Combining N-representability conditions on a budget: the valence electrons of NF⁺ at 2.40 Å

NF⁺, with its nuclei 2.40 Å apart along z. We keep 11 electrons in 8 atom-centred combinations of ROHF/cc-pVDZ orbitals of the doublet, and freeze the other 4. They are 1 = s(F), 2 = s(N), 3 = py(F), 4 = px(F), 5 = p(N→F), 6 = p(F→N), 7 = px(N), 8 = py(N).

H = Σ h_pq E_pq + ½ Σ (pq|rs)(E_pq E_rs − δ_qr E_ps), where E_pq = a_p†a_q + b_p†b_q, and a and b annihilate up and down electrons. Our bounds are for this finite model, defined by these rounded integrals, with h_pq = h_qp, (pq|rs) = (qp|rs) = (rs|pq) and all others zero. Repulsion integrals under 2 were replaced by their mean field. All energies are in millihartree.
h11 = −7583, h22 = −4971, h33 = −6808, h44 = −6809, h55 = −4652, h66 = −6715, h77 = −4572, h88 = −4506, h12 = 3, h15 = −5, h16 = −162, h25 = −289, h26 = 40, h38 = 20, h47 = 10, h56 = 70
(11|11) = 927, (11|22) = 212, (11|33) = 907, (11|44) = 907, (11|55) = 239, (11|66) = 878, (11|77) = 215, (11|88) = 214, (22|22) = 721, (22|33) = 211, (22|44) = 211, (22|55) = 681, (22|66) = 223, (22|77) = 715, (22|88) = 695, (33|33) = 958, (33|44) = 862, (33|55) = 237, (33|66) = 835, (33|77) = 214, (33|88) = 213, (44|44) = 958, (44|55) = 237, (44|66) = 835, (44|77) = 214, (44|88) = 213, (55|55) = 717, (55|66) = 253, (55|77) = 665, (55|88) = 647, (66|66) = 899, (66|77) = 226, (66|88) = 225, (77|77) = 772, (77|88) = 673, (88|88) = 729
(13|13) = 184, (14|14) = 184, (16|16) = 176, (25|25) = 135, (27|27) = 146, (28|28) = 141, (34|34) = 48, (36|36) = 46, (46|46) = 46, (56|56) = 3, (57|57) = 39, (58|58) = 37, (78|78) = 38
(11|16) = −9, (11|25) = 34, (11|26) = −11, (11|38) = −5, (11|47) = −3, (11|56) = −17, (22|12) = −2, (22|15) = −8, (22|16) = 26, (22|25) = −27, (22|56) = −9, (33|16) = 2, (33|25) = 34, (33|26) = −10, (33|38) = −6, (33|47) = −3, (33|56) = −16, (44|16) = 2, (44|25) = 34, (44|26) = −10, (44|38) = −5, (44|47) = −4, (44|56) = −16, (55|12) = −3, (55|15) = −8, (55|16) = 34, (55|25) = 27, (55|56) = −6, (66|16) = 10, (66|25) = 38, (66|26) = −11, (66|38) = −4, (66|47) = −3, (66|56) = −16, (77|12) = −3, (77|15) = −8, (77|16) = 27, (77|25) = 4, (77|56) = −9, (88|12) = −3, (88|15) = −8, (88|16) = 26, (88|25) = 3, (88|56) = −8
(12|16) = −3, (12|25) = −3, (13|18) = −2, (13|28) = 4, (13|36) = 4, (13|58) = 2, (14|27) = 4, (14|46) = 4, (14|57) = 2, (15|16) = −6, (16|25) = 8, (16|26) = 2, (16|56) = 5, (25|26) = −4, (25|56) = 5, (27|46) = 2, (27|57) = 11, (28|36) = 2, (28|58) = 9, (35|36) = −2, (45|46) = −2

What is the best lower bound on the energy E of the lowest doublet that we can find, if the conditions that we add to P, Q and G may cost 1500 in all? The variational 2-RDM (two-electron reduced density matrix) lower bound, or bootstrap, is a semidefinite program. Its unknowns are the one- and two-body moments (expectation values), and it minimizes ⟨H⟩ under conditions that the true state meets. The moments that it finds, the minimizer, need not be those of any state. They can be taken real, and averaged over spin rotations and the changes of orbitals' signs that leave H unchanged. For an open shell, averaging over rotations makes the program smaller but the bound weaker. We start with the sum rules ⟨N⟩ = 11, ⟨E_pq N⟩ = 11⟨E_pq⟩ and ⟨S²⟩ = ¾, and with ⟨O†O⟩ ≥ 0 for every O that removes two electrons (the P condition), adds two (Q) or moves one (G).

For orbital 1, say, n1 = E11, m1 = 2 − n1, q1 = n1 − 1, S1 is its spin, and z1 and s1 project on zero and single occupation. A configuration lists the number of electrons in each orbital. The upper bound comes from a trial state, here the lowest doublet eigenvector, at −40780.640. Its main configurations, with their weights rounded down, are 22120211 85.6%, 22121111 9.5%, 21121211 1.6%, 20122211 1.3%, 22221110 1.2%, 21122111 0.19%. Numbers are computed in floating point unless they are called proved. Proved bounds are rounded outwards. Unproved energies and gains can be off by 1 in their last digit, as we round them so that they add up. Working uses the printed numbers, an expectation value given without working uses the unrounded moments, and a 0 may be a small number rounded.

P, Q and G give −40832.686, which leaves a gap of 52.046. We show a few of the moments, rounded, in units of 10⁻³. We mostly pick ones that differ a lot from the trial state's, or that a test below depends on.
moment | meaning | trial state | minimizer
q3 | excess electrons in py(F) | 13 | 575
s3 | py(F) singly occupied | 986 | 425
q3m4 | excess electrons in py(F) times holes in px(F) | 0 | 312
q3m6 | excess electrons in py(F) times holes in p(F→N) | 13 | 458
S2·S7 | spin correlation of s(N) and px(N) | 0 | 11
S2·S8 | spin correlation of s(N) and py(N) | 1 | 11
E72² | a pair from s(N) to px(N) | 0 | −65
Against the trial state, the minimizer changes the terms of H that move no electrons by −51.49. Among the others, it saves most on moving a pair from s(N) to px(N) (−9.55), then a pair from s(N) to py(N) (−8.47).

Erdahl's T1 condition is ⟨O†O + OO†⟩ ≥ 0 for any sum O of products of three annihilators. The three-body terms cancel. T2 is like T1, but for products of a creator followed by two annihilators. The negative eigenvalues of the whole T1 matrix, over spin orbitals, add up to −766 in those units, with most weight on products of the orbitals 388 (10%), 568 (8%), 477 (8%) and 378 (8%). Those of T2 add up to −2240, led by 6†56 (5%), 3†38 (4%), 8†56 (3%) and 5†56 (3%).

To find the numbered tests, we scan thousands of simple inequalities at the minimizer, and pick a few that it breaks, favouring short ones with a large estimated gain.

(1) X = m4 + m6 − q3, or 5 less the electrons in py(F), px(F) and p(F→N), takes integer values, so X² ≥ X.
⟨X⟩ = ⟨m4 + m6 − q3⟩ = 312 + 597 − 575 = 334
⟨X²⟩ = ⟨1 + m4 + m6 − s3 + 2 z4 + 2 z6 − 2 q3m4 − 2 q3m6 + 2 m4m6⟩ = 1000 + 312 + 597 − 425 + 2(0) + 2(2) − 2(312) − 2(458) + 2(101) = 150
⟨½X(X − 1)⟩ = ½(150) − ½(334) = −92, which is impossible. The trial state gives 0.8.

(2) The spin of px(N) can couple to s(N) only while that holds one electron, and S2·S7 is −¾ in a singlet and ¼ in a triplet. So S2·S7 ≤ ¼ s2.
⟨¼ s2 − S2·S7⟩ = ¼(18) − 11 = −6.5, which is impossible. The trial state gives 4.2.

(3) X = 2 m1 + m4 + m6 − q3 takes integer values, so X² ≥ X.
⟨X⟩ = ⟨2 m1 + m4 + m6 − q3⟩ = 2(1) + 312 + 597 − 575 = 336
⟨X²⟩ = ⟨1 + 4 m1 + m4 + m6 + 8 z1 − s3 + 2 z4 + 2 z6 − 4 m1q3 + 4 m1m4 + 4 m1m6 − 2 q3m4 − 2 q3m6 + 2 m4m6⟩ = 1000 + 4(1) + 312 + 597 + 8(0) − 425 + 2(0) + 2(2) − 4(1) + 4(0) + 4(1) − 2(312) − 2(458) + 2(101) = 154
⟨½X(X − 1)⟩ = ½(154) − ½(336) = −91, which is impossible. The trial state gives 2.7.

(4) The spin of py(N) can couple to s(N) only while that holds one electron. So S2·S8 ≤ ¼ s2.
⟨¼ s2 − S2·S8⟩ = ¼(18) − 11 = −6.5, which is impossible. The trial state gives 3.8.

T2′ extends T2 by letting each of its two squares add its own single annihilators, on any of the same orbitals, to O. Braces limit O to some orbitals. Three sets in braces give the orbitals for each of O's three factors. We can ask that a few orbitals have a positive reduced density matrix, with only the electron numbers and spins that the other orbitals can complete. Its higher moments are new unknowns, shared with any other condition on those orbitals.
A condition's cost is its number of Lagrange multipliers: one for an equation or inequality, and r(r + 1)/2 for each spin block with r rows, which makes 6304 for P, Q and G. Its least eigenvalue is that of its matrix at the current minimizer, in the moments' units, with a row for each distinct product of operators. Its gain is the rise in the bound when we add it and solve again. A density matrix has a row for each allowed state. Higher moments are chosen to make the least eigenvalue as large as possible, even where kept conditions share them.
These are the candidates, each tried on its own. Some come from the tests. The others are of types drawn at random, with any orbitals picked from many choices for a large estimated gain, at this minimizer or at the one with another candidate added.
condition | cost | least eigenvalue | gain
(a) (3) alone | 1 | – | 27.961
(b) density matrix of {2,7} | 15 | −3.4 | 1.042
(c) T2′ on {2,7} | 81 | −6.5 | 0.070
(d) T2 on {2,5}†{2,5}{2,5,7,8} | 355 | −12 | 3.739
(e) T1 on {2,8}{5,7,8}{2,3,5,7} | 480 | −37 | 2.717
(f) T2 on {2,4,5}†{2,5}{2,5,6,7} | 786 | −13 | 2.696
(g) density matrix of {3,4,5,6} | 847 | −0.45 | 39.207
(h) T2 on {2,8}†{2,5}{3,5,6,7,8} | 912 | −33 | 2.982

Do the gains add? We try some pairs.
conditions | cost | sum of their gains | gain together
(a) and (b) | 16 | 29.003 | 29.152
(a) and (f) | 787 | 30.657 | 31.009
(a) and (g) | 848 | 67.168 | 39.207
(b) and (f) | 801 | 3.738 | 3.246
(b) and (g) | 862 | 40.249 | 40.438
(b) and (h) | 927 | 4.024 | 3.139
(c) and (f) | 867 | 2.766 | 2.696
(c) and (g) | 928 | 39.277 | 40.008
(c) and (h) | 993 | 3.052 | 2.982
(d) and (f) | 1141 | 6.435 | 4.662
(d) and (g) | 1202 | 42.946 | 45.608
(e) and (h) | 1392 | 5.699 | 5.008
Of these pairs, (a) and (g) overlap most, by 27.961. (d) and (g) help each other most, by 2.662.

These are all the combinations that fit the budget and leave no room for another candidate.
conditions | cost | sum of their gains | gain together
(a), (b), (c), (d) and (e) | 932 | 35.529 | 34.032
(a), (b), (c), (d) and (f) | 1238 | 35.508 | 33.070
(a), (b), (c), (d) and (g) | 1299 | 72.019 | 45.614
(a), (b), (c), (d) and (h) | 1364 | 35.794 | 32.725
(a), (b), (c), (e) and (f) | 1363 | 34.486 | 32.725
(a), (b), (c), (e) and (g) | 1424 | 70.997 | 41.770
(a), (b), (c), (e) and (h) | 1489 | 34.772 | 33.146
We keep (a), (b), (c), (d) and (g). Adding up the separate gains would have made the same choice.

The gap is now 6.432. What is still wrong with the minimizer? The unit is now 10⁻⁴.
moment | meaning | trial state | minimizer
q3 | excess electrons in py(F) | 133 | 2804
s3 | py(F) singly occupied | 9862 | 7193
m2q3 | holes in s(N) times excess electrons in py(F) | 6 | 328
q3q8 | excess electrons in py(F) times excess electrons in py(N) | −133 | −721
E56 | an electron from p(F→N) to p(N→F) | 4014 | 4324
Against the trial state, the minimizer changes the terms of H that move no electrons by +5.80. Among the others, it saves most on moving an electron from p(F→N) to p(N→F) (−3.24), then an electron from py(F) to py(N) (−2.86), then a pair from s(N) to py(N) (−1.93).

The negative eigenvalues of T1 add up to −3050, led by 388 (11%), 378 (10%), 377 (9%) and 477 (8%). Those of T2 add up to −11503, led by 3†38 (7%), 3†37 (3%), 8†78 (3%) and 6†25 (3%).

(5) An odd number of electrons in s(N) and py(F) leaves a net spin. With Y = m2 − q3 − 2 q8 and T = S2 − S3, Y + 2Tz is odd, so its square is at least 1, and averaging over rotations gives 3Y² + 4T² ≥ 3.
⟨Y²⟩ = ⟨5 + m2 + 2 z2 − s3 − 4 s8 − 2 m2q3 − 4 m2q8 + 4 q3q8⟩ = 50000 + 545 + 2(177) − 7193 − 4(9516) − 2(328) − 4(91) + 4(−721) = 1738
⟨T²⟩ = ⟨¾ s2 + ¾ s3 − 2 S2·S3⟩ = ¾(191) + ¾(7193) − 2(29) = 5480
⟨3Y² + 4T² − 3⟩ = 3(1738) + 4(5480) − 30000 = −2866, which is impossible. The trial state gives 2797.

(6) The spin of py(F) can't pair fully with px(N) and py(N) at once. They have spin j ≤ 1, and its product with a spin ½ is at least −(j + 1)/2. So S3·(S7 + S8) ≥ −s3.
⟨s3 + S3·S7 + S3·S8⟩ = 7193 + (−3048) + (−4689) = −544, which is impossible. The trial state gives 69.

Leaving out each addition in turn would lose 0.005, 0.001, 0.000, 5.176 and 13.196. So T2′ on {2,7} could now be dropped. For comparison, P, Q and G would leave 47.474 with all of T1 at a cost of 15792, or 40.068 with all of T2′ at a cost of 164856.

For the member of the multiplet with Sz = S, which S₊ annihilates, instead of the average over rotations, P, Q and G alone would cost 18200 and leave an energy gap of 48.124.

For the conditions that we kept, the Lagrange multipliers write H as a constant plus terms with nonnegative expectation values (a sum-of-squares certificate, too long to print). Rounding them and the trial state, checking in exact arithmetic and rounding the result outwards proves −40787.072 ≤ E ≤ −40780.639.
Evaluating the certificate in the trial state shows where the remaining gap is, rounded so as to add up: 1.571 in P, 1.095 in Q, 3.113 in G, 0.042 in (3), 0.001 in the density matrix of {2,7}, 0.051 in T2 on {2,5}†{2,5}{2,5,7,8} and 0.559 in the density matrix of {3,4,5,6}. The other condition has under 0.001.